A one-dimensional cluster A₂B₂C with contact forces

The real line holds two bosons A of mass 5, two bosons B of mass 3 and one particle C of mass 1. H = Σpᵢ²/2mᵢ + Σgᵢⱼδ(xᵢ − xⱼ) over ten pairs (ħ = 1), where g(AA) = 1, g(AB) = −4, g(AC) = −2, g(BB) = −2 and g(BC) = −1. Is A₂B₂C stable, and where is the bottom E of its spectrum?

Decimal bounds, including those on the margin of stability, are rounded outwards (lower ones down, upper ones up). Percentages come from the printed bounds.

A pair of reduced mass μ has the cusp exp(−κ|x|), with κ = −μg: κ(AA) = −1 × 5/2 = −5/2, κ(AB) = 4 × 15/8 = 15/2, κ(AC) = 2 × 5/6 = 5/3, κ(BB) = 2 × 3/2 = 3 and κ(BC) = 1 × 3/4 = 3/4. So AB is bound at −½ × 15/2 × 4 = −15, AC is bound at −½ × 5/3 × 2 = −5/3, B₂ is bound at −½ × 3 × 2 = −3 and BC is bound at −½ × 3/4 × 1 = −3/8.

Hall–Post: the internal kinetic energy is the sum of the pairs' relative ones with weights (mᵢ + mⱼ)/17, and each weight divides that pair's energy. Dropping the AA repulsion leaves E ≥ −4 × 15/(8/17) − 2 × (5/3)/(6/17) − 3/(6/17) − 2 × (3/8)/(4/17) = −21403/144 ≥ −148.6320.

Barta: E is at least the least Hψ/ψ of any positive ψ. The product ψ of the ten cusps cancels every δ, and decays in each gap at the rate a = Σκ of the pairs spanning it. With vᵢ = −∂ᵢ ln ψ/mᵢ, the 16 orderings up to reflection have
ordering | a | v | Hψ/ψ = −Σ½mv² | probability, rounded to sum to 1
AABBC | 85/6, 100/3, 265/12, 29/6 | −17/6, −23/6, 15/4, 23/4, 29/6 | −20041/144 | 0.0693
AABCB | 85/6, 100/3, 265/12, 75/4 | −17/6, −23/6, 15/4, 10/3, 25/4 | −20455/144 | 0.0178
AACBB | 85/6, 100/3, 63/2, 75/4 | −17/6, −23/6, 11/6, 17/4, 25/4 | −20761/144 | 0.0125
ABABC | 85/6, 215/12, 265/12, 29/6 | −17/6, −5/4, −5/6, 23/4, 29/6 | −12301/144 | 0.1289
ABACB | 85/6, 215/12, 265/12, 75/4 | −17/6, −5/4, −5/6, 10/3, 25/4 | −12715/144 | 0.0332
ABBAC | 85/6, 215/12, 47/3, 29/6 | −17/6, −5/4, 3/4, 13/6, 29/6 | −6721/144 | 0.1816
ABBCA | 85/6, 215/12, 47/3, 85/6 | −17/6, −5/4, 3/4, 3/2, 17/6 | −6401/144 | 0.0620
ABCAB | 85/6, 215/12, 215/12, 75/4 | −17/6, −5/4, 0, −1/6, 25/4 | −11675/144 | 0.0409
ABCBA | 85/6, 215/12, 215/12, 85/6 | −17/6, −5/4, 0, 5/4, 17/6 | −6455/144 | 0.0271
ACABB | 85/6, 47/3, 63/2, 75/4 | −17/6, −3/2, −19/6, 17/4, 25/4 | −19001/144 | 0.0266
ACBAB | 85/6, 47/3, 215/12, 75/4 | −17/6, −3/2, −3/4, −1/6, 25/4 | −11621/144 | 0.0468
BAABC | 75/4, 215/12, 265/12, 29/6 | −25/4, 1/6, −5/6, 23/4, 29/6 | −17521/144 | 0.0974
BAACB | 75/4, 215/12, 265/12, 75/4 | −25/4, 1/6, −5/6, 10/3, 25/4 | −17935/144 | 0.0251
BABAC | 75/4, 215/12, 47/3, 29/6 | −25/4, 1/6, 3/4, 13/6, 29/6 | −11941/144 | 0.1372
BACAB | 75/4, 215/12, 215/12, 75/4 | −25/4, 1/6, 0, −1/6, 25/4 | −16895/144 | 0.0155
BBAAC | 75/4, 63/2, 47/3, 29/6 | −25/4, −17/4, 19/6, 13/6, 29/6 | −19321/144 | 0.0781
The least value, in AACBB, proves E ≥ −20761/144 ≥ −144.1737. The probabilities go as 1/Πa, halved for ABCBA and BACAB with no separate mirror image, and averaging with their unrounded values gives E ≤ −89.6177.

The v need not be a gradient. Squaring ∂ᵢ + mᵢvᵢ proves E ≥ −max Σ½mv² whenever the separation speeds of two neighbours, before and after their exchange, add up to at least −2g: −2 for AA, 8 for AB, 4 for AC, 4 for BB and 2 for BC. The optimum rounds to this, with v reversed and negated in mirror images.
ordering | v | Σ½mv²
AABBC | −2.25, −3.25, 2.84, 4.84, 4.38 | 95.8915
AABCB | −2.23, −3.23, 2.94, 2.76, 5.22 | 96.1613
AACBB | −2.18, −3.18, 1.11, 3.29, 5.29 | 95.99035
ABABC | −3.75, −1.52, 0.39, 5.44, 5.04 | 96.0933
ABACB | −3.66, −1.52, 0.31, 3.51, 5.91 | 95.74705
ABBAC | −4.28, −1.34, 0.66, 3.61, 5.37 | 96.1415
ABBCA | −4.44, −1.04, 0.96, 1.86, 4.1 | 96.0436
ABCAB | −3.97, −1.15, 0.27, 1.07, 5.87 | 95.97005
ABCBA | −4.3, −1.1, 0, 1.1, 4.3 | 96.08
ACABB | −3.02, −1.68, −1.97, 3.44, 5.44 | 96.05525
ACBAB | −3.73, −1.85, −1.27, 1.32, 5.92 | 95.83845
BAABC | −5.56, 0.21, −0.79, 5.03, 4.46 | 95.93805
BAACB | −5.59, 0.27, −0.73, 2.82, 5.39 | 95.941
BABAC | −6.07, −1.01, 0.89, 3.07, 5.19 | 96.03605
BACAB | −5.63, −0.45, 0, 0.45, 5.63 | 96.1032
BBAAC | −5.4, −3.4, 2.7, 1.7, 4.36 | 96.0348
In BAABC, for instance, BA has 5.77 + 2.23 = 8 with ABABC, AA has 2 × (−1) = −2, AB has 5.82 + 2.18 = 8 with BABAC and BC has −0.57 + 2.57 = 2 with BAACB. Hence E ≥ −96.1613.

For an upper bound, let the rate in a gap depend freely on the two groups that it separates: a = 17.1 for A–AB₂C, 17.6 for B–A₂BC, 4.9 for C–A₂B₂, 31.1 for A₂–B₂C, 20.7 for AB–ABC, 18.6 for AC–AB₂, 29.2 for B₂–A₂C and 21 for BC–A₂B.
ordering | probability, rounded to sum to 1 | v | Σ½mv² | contacts Σga
AABBC | 0.0839 | −3.42, −2.8, 101/30, 161/30, 4.9 | 121.0 | 17.1 − 124.4 − 42 − 4.9 = −154.2
AABCB | 0.0233 | −3.42, −2.8, 101/30, 3.4, 88/15 | 123.2 | 17.1 − 124.4 − 21 − 17.6 = −145.9
AACBB | 0.0168 | −3.42, −2.8, 1.9, 58/15, 88/15 | 124.7 | 17.1 − 62.2 − 29.2 − 35.2 = −109.5
ABABC | 0.1260 | −3.42, −1.2, −0.06, 161/30, 4.9 | 86.62 | −68.4 − 82.8 − 84 − 4.9 = −240.1
ABACB | 0.0351 | −3.42, −1.2, −0.06, 3.4, 88/15 | 88.82 | −68.4 − 82.8 − 42 − 17.6 = −210.8
ABBAC | 0.1423 | −3.42, −1.2, 0.7, 2.74, 4.9 | 62.91 | −68.4 − 41.4 − 74.4 − 9.8 = −194
ABBCA | 0.0408 | −3.42, −1.2, 0.7, 1.5, 3.42 | 62.50 | −68.4 − 41.4 − 18.6 − 34.2 = −162.6
ABCAB | 0.0356 | −3.42, −1.2, 0, 0.62, 88/15 | 83.99 | −68.4 − 20.7 − 41.4 − 70.4 = −200.9
ABCBA | 0.0183 | −3.42, −1.2, 0, 1.2, 3.42 | 62.80 | −68.4 − 20.7 − 20.7 − 68.4 = −178.2
ACABB | 0.0281 | −3.42, −1.5, −2.12, 58/15, 88/15 | 115.7 | −34.2 − 37.2 − 116.8 − 35.2 = −223.4
ACBAB | 0.0396 | −3.42, −1.5, −0.7, 0.62, 88/15 | 83.69 | −34.2 − 18.6 − 82.8 − 70.4 = −206
BAABC | 0.1225 | −88/15, −0.62, −0.06, 161/30, 4.9 | 107.8 | −70.4 + 20.7 − 84 − 4.9 = −138.6
BAACB | 0.0341 | −88/15, −0.62, −0.06, 3.4, 88/15 | 110.0 | −70.4 + 20.7 − 42 − 17.6 = −109.3
BABAC | 0.1383 | −88/15, −0.62, 0.7, 2.74, 4.9 | 84.10 | −70.4 − 82.8 − 74.4 − 9.8 = −237.4
BACAB | 0.0173 | −88/15, −0.62, 0, 0.62, 88/15 | 105.2 | −70.4 − 41.4 − 41.4 − 70.4 = −223.6
BBAAC | 0.0980 | −88/15, −58/15, 2.12, 2.74, 4.9 | 116.1 | −35.2 − 116.8 + 18.6 − 9.8 = −143.2
The unrounded entries give E ≤ −93.2153, and sums of 3, 8 and 24 such functions, with identical particles told apart and then symmetrized, give −93.8885, −94.1650 and −94.2612 (3.7 s).

Against E ≤ −94.2612, relative gaps are 58% for Hall–Post, 53% for Barta and 1.9% for the unrounded v, whose bound is −96.0088 (50 ms). Dropping the AA repulsion lowers that to −102.680. Uncertified, the optimum's multipliers (and the trial state) give probability 0.130 (0.138) to BABAC, 0.111 (0.129) to ABBAC and 0.122 (0.129) to ABABC, the trial state's three likeliest orderings, while ⟨δ⟩ is 5.89 (6.74) for AA, 9.95 (9.77) for AB, 3.77 (3.81) for AC, 8.22 (8.11) for BB and 3.60 (3.61) for BC.

The same bound on the fragments gives thresholds of at least −83.6637 for C + A₂B₂, at least −47.1786 for A + AB₂C, at least −42.8789 for AC + AB₂, at least −38.3622 for B + A₂BC, at least −33.5035 for AB + ABC, at least −30.8380 for BC + A₂B, at least −7.0145 for B₂ + A₂C and at least −4.3766 for A₂ + B₂C. So A₂B₂C is stable, by at least 10.5975, or about 11% of |E|.